Ground-state energy of a 6:2:1 mixture of vortices with Z = 3, 8 and 12 in 2 dimensions

Classical vortices of the species P, Q and R, with charges Z = 3, 8 and 12, fill a plane in the proportions 6:2:1. The pair energy is −Z_i Z_j ln r. A rigid background of charge density −1 neutralizes them, so a formula unit takes the area 46. Bound E₀, the infimum of the energy per formula unit P₆Q₂R over all periodic arrangements, with any cell.

Bounds are rounded outwards (lower ones down, upper ones up). Gaps and other differences come from the printed bounds.

Spread each charge over a disc of radius a. That can only lower the repulsions, and the smeared system's field energy is nonnegative. Undoing the self-energy and the change in the background's attraction leaves (Z²/2)(ln a − 1/4) − πZa²/4 per particle (Onsager, Lieb and Narnhofer). With one radius for all, the best area is ΣZ²/ΣZ = 326/46, so a = 1.502 and E₀ ≥ −56.0 (bounds use the unrounded a). It's better to let each cover just the background that it neutralizes, which gives Z²(½ ln a − 3/8):
species | a | bound per particle | number
P | 0.97721 | −3.47877 | 6
Q | 1.5958 | −9.04462 | 2
R | 1.9544 | −5.75364 | 1
The sum is E₀ ≥ −44.716.

Neutral crystals can coexist as thick slabs, and their energies add. The table gives Ewald energies per particle. It has the pure crystals and the best compounds tried (overall or for this composition), whose free parameters are tuned within a range.
formula | structure type | if unmixed | change | value, at most
P | triangular | – | – | −3.473150
Q | triangular | – | – | −9.004693
R | triangular | – | – | −5.663815
PR | checkerboard | −4.568483 | −0.0063 | −4.574748
PR₂ | double rows (b/a = 3.73) | −4.933593 | 0.0041 | −4.929500
PR₂ | snub square | −4.933593 | 0.028 | −4.906003
P₂R | double rows (b/a = 2.6) | −4.203372 | −0.0029 | −4.206251
The lowest combination with the right composition is 5 P + 2 Q + PR, with E ≤ −44.5246. Here PR is p4mm with a = 3.873, P at (0, 0), R at (1/2, 1/2). This state is 0.1914 above the better smearing bound. Overlaps account (from unrounded values) for 1.9% (P–P), 7.3% (P–R), 5.3% (Q–Q) and under 0.1% (R–R), and field energy for the rest.

More generally, replace each pair energy by a smooth h_ij(r) that is no larger. If the matrix of Fourier transforms ĥ_ij(k) is positive semidefinite, the sum of h over all pairs and self-pairs is a sum of squares over k, so keeping k = 0 alone gives E₀ ≥ [Σ n_i n_j ∫(h_ij − v_ij)/46 − Σ n_i h_ii(0)]/2, where n = 6, 2, 1 and v_ij is the true pair energy. A semidefinite program takes h_ij as a Gaussian-smoothed pair energy plus a polynomial in r² times a Gaussian, and interval arithmetic verifies it. Its dual is the relaxed optimum, a set of neighbour shells (uncertified, and counted only above 0.02 neighbours) that no crystal need have. The uniform discs aren't among these functions, which is why a low degree can do worse. The table has the nearest shell of the pairs with R. Gaps are relative to ΣZ² = 326, the coupling of a formula unit.
method | R around P | R around Q | R around R | lower bound | gap | seconds (per Gaussian width)
one radius | – | – | – | −56.0 | 3.5% | –
own radii | – | – | – | −44.716 | 0.059% | –
degree 3 | – | 4.9 at 3.85 | – | −45.84 | 0.40% | 1.2
degree 7 | 1.04 at 2.82 | 0.078 at 3.47 | 2.31 at 3.81 | −44.661 | 0.042% | 2.1
degree 15 | 1 at 2.81 | 1.08 at 3.42 | 0.41 at 3.78 | −44.5964 | 0.022% | 2.8
degree 25 | 1.06 at 2.81 | 0.83 at 3.42 | 0.59 at 3.78 | −44.5948 | 0.022% | 9.5
So −44.5948 ≤ E₀ ≤ −44.5246. For comparison, P has 6 P around P at 1.86; Q has 6 Q around Q at 3.04; PR has 4 P around P at 3.87, 4 R around P at 2.74 and 4 R around R at 3.87.

Do the species mix? For one species with Z = 1 at density 1, the same method proves an energy ε of at least −0.6605588 per particle. By scaling, a fully separated state, whatever its crystals, has E ≥ Σ n Z²(ε + ¼ ln Z) ≥ −44.5122, and the pure crystals above give E ≤ −44.5121. The combination above is lower, so mixing saves between 0.0124 and 0.0827 per formula unit.